A one-dimensional complex A₃BC with contact forces

The real line holds three bosons A of mass 1 and charge −1, one particle B of mass 5 and charge 1 and one particle C of mass 1 and charge 1. H = Σpᵢ²/2mᵢ + Σgᵢⱼδ(xᵢ − xⱼ) over ten pairs (ħ = 1), with the charges' products g(AA) = 1, g(AB) = −1, g(AC) = −1 and g(BC) = 1. Is A₃BC stable, and where is the bottom E of its spectrum?

Decimal bounds are rounded outwards (lower ones down, upper ones up). Percentages come from the printed bounds.

A pair of reduced mass μ has the cusp exp(−κ|x|), with κ = −μg: κ(AA) = −1 × 1/2 = −1/2, κ(AB) = 1 × 5/6 = 5/6, κ(AC) = 1 × 1/2 = 1/2 and κ(BC) = −1 × 5/6 = −5/6. So AB is bound at −½ × 5/6 × 1 = −5/12 and AC is bound at −½ × 1/2 × 1 = −1/4.

Hall–Post: the internal kinetic energy is the sum of the pairs' relative ones with weights (mᵢ + mⱼ)/9, and each weight divides that pair's energy. Dropping the AA and BC repulsion leaves E ≥ −3 × (5/12)/(2/3) − 3 × (1/4)/(2/9) = −21/4 = −5.2500.

Barta: E is at least the least Hψ/ψ of any positive ψ. The product ψ of the ten cusps cancels every δ, and decays in each gap at the rate a = Σκ of the pairs spanning it. With vᵢ = −∂ᵢ ln ψ/mᵢ, the ten orderings up to reflection have
ordering | a | v | Hψ/ψ = −Σ½mv²
AAABC | 1/3, 5/3, 4, 2/3 | −1/3, −4/3, −7/3, 2/3, 2/3 | −5
AAACB | 1/3, 5/3, 4, 5/3 | −1/3, −4/3, −7/3, 7/3, 1/3 | −20/3
AABAC | 1/3, 5/3, 0, 2/3 | −1/3, −4/3, 1/3, −2/3, 2/3 | −5/3
AABCA | 1/3, 5/3, 0, 1/3 | −1/3, −4/3, 1/3, −1/3, 1/3 | −4/3
AACAB | 1/3, 5/3, 1/3, 5/3 | −1/3, −4/3, 4/3, −4/3, 1/3 | −3
AACBA | 1/3, 5/3, 1/3, 1/3 | −1/3, −4/3, 4/3, 0, 1/3 | −17/9
ABAAC | 1/3, 1/3, 0, 2/3 | −1/3, 0, 1/3, −2/3, 2/3 | −5/9
ABACA | 1/3, 1/3, 0, 1/3 | −1/3, 0, 1/3, −1/3, 1/3 | −2/9
ACAAB | 1/3, 0, 1/3, 5/3 | −1/3, 1/3, −1/3, −4/3, 1/3 | −4/3
BAAAC | 5/3, 1/3, 0, 2/3 | −1/3, 4/3, 1/3, −2/3, 2/3 | −5/3
The least value, in AAACB, proves E ≥ −20/3 ≥ −6.6667. The rate between AC and A₂B is 0, so ψ is not normalizable and is no trial state.

The v need not be a gradient. Squaring ∂ᵢ + mᵢvᵢ proves E ≥ −max Σ½mv² whenever the separation speeds of two neighbours, before and after their exchange, add up to at least −2g: −2 for AA, 2 for AB, 2 for AC and −2 for BC. The optimum rounds to this, with v reversed and negated in mirror images.
ordering | v | Σ½mv²
AAABC | −0.01, −0.39, −1.39, 0.35, 0 | 1.3484
AAACB | 0, −0.1, −1.1, 1.21, 0 | 1.34205
AABAC | −0.22, −1.22, 0.03, 0.29, 1.02 | 1.3329
AABCA | −0.2, −1.2, 0.28, −0.62, 0.65 | 1.33945
AACAB | −0.2, −1.2, −0.2, −0.51, 0.42 | 1.33105
AACBA | 0, −0.94, 0.92, −0.18, 0.89 | 1.34205
ABAAC | −0.86, −0.11, 0.64, −0.36, 1.17 | 1.3541
ABACA | −1.11, −0.15, 0.37, 0.51, 0.98 | 1.351
ACAAB | −0.99, −0.65, 0.35, −0.65, 0.39 | 1.35405
BAAAC | −0.21, 1.04, 0.04, −0.83, 0.83 | 1.34075
In AACBA, for instance, AA has 2 × (−0.94) = −1.88, AC has 1.86 + 0.14 = 2 with ACABA, CB has −1.1 − 0.9 = −2 with AABCA and BA has 1.07 + 0.93 = 2 with AACAB. Hence E ≥ −1.3541.

For an upper bound, let the rate in a gap depend freely on the two groups that it separates: a = 0.62 for A–A₂BC, 1.8 for B–A₃C, 0.92 for C–A₃B, 1.7 for A₂–ABC, 0.97 for AB–A₂C, 0.66 for AC–A₂B and 3.3 for BC–A₃.
ordering | probability, rounded to sum to 1 | v | Σ½mv² | contacts Σga
AAABC | 0.0200 | −0.62, −1.08, −1.6, 0.476, 0.92 | 3.045 | 0.62 + 1.7 − 3.3 + 0.92 = −0.06
AAACB | 0.0102 | −0.62, −1.08, −1.6, 1.5, 0.36 | 3.504 | 0.62 + 1.7 − 3.3 + 1.8 = 0.82
AABAC | 0.1000 | −0.62, −1.08, 0.208, −0.26, 0.92 | 1.341 | 0.62 − 1.7 − 0.66 − 0.92 = −2.66
AABCA | 0.1485 | −0.62, −1.08, 0.208, 0.04, 0.62 | 1.077 | 0.62 − 1.7 + 0.66 − 0.62 = −1.04
AACAB | 0.0348 | −0.62, −1.08, 0.73, −0.83, 0.36 | 1.710 | 0.62 − 1.7 − 0.97 − 1.8 = −3.85
AACBA | 0.1010 | −0.62, −1.08, 0.73, 0.07, 0.62 | 1.246 | 0.62 − 1.7 + 0.97 − 0.62 = −0.73
ABAAC | 0.1753 | −0.62, −0.07, 0.31, −0.26, 0.92 | 0.7095 | −0.62 − 0.97 + 0.66 − 0.92 = −1.85
ABACA | 0.2602 | −0.62, −0.07, 0.31, 0.04, 0.62 | 0.4455 | −0.62 − 0.97 − 0.66 − 0.62 = −2.87
ACAAB | 0.0896 | −0.62, −0.04, −0.31, −0.83, 0.36 | 0.9095 | −0.62 − 0.66 + 0.97 − 1.8 = −2.11
BAAAC | 0.0604 | −0.36, 0.83, 0.31, −0.26, 0.92 | 1.174 | −1.8 + 0.97 + 0.66 − 0.92 = −1.09
The unrounded entries give E ≤ −0.9781, and sums of 3, 8 and 24 such functions, with identical particles told apart and then symmetrized, give −1.0102, −1.0369 and −1.0539 (3.3 s).

Against E ≤ −1.0539, relative gaps are 398% for Hall–Post, 533% for Barta and 27% for the unrounded v, whose bound is −1.3432 (20 ms). Dropping the AA repulsion lowers that to −2.205. Dropping the BC repulsion lowers that to −1.619.

The same bound on the fragments gives thresholds of at least −1.0735 for A + A₂BC, at least −0.8656 for AC + A₂B, at least −0.8612 for AB + A₂C, at least −0.7264 for C + A₃B, at least −0.6575 for A₂ + ABC, at least −0.5736 for B + A₃C and 0 for BC + A₃. The upper bound is not below the value for A + A₂BC, so stability is left open.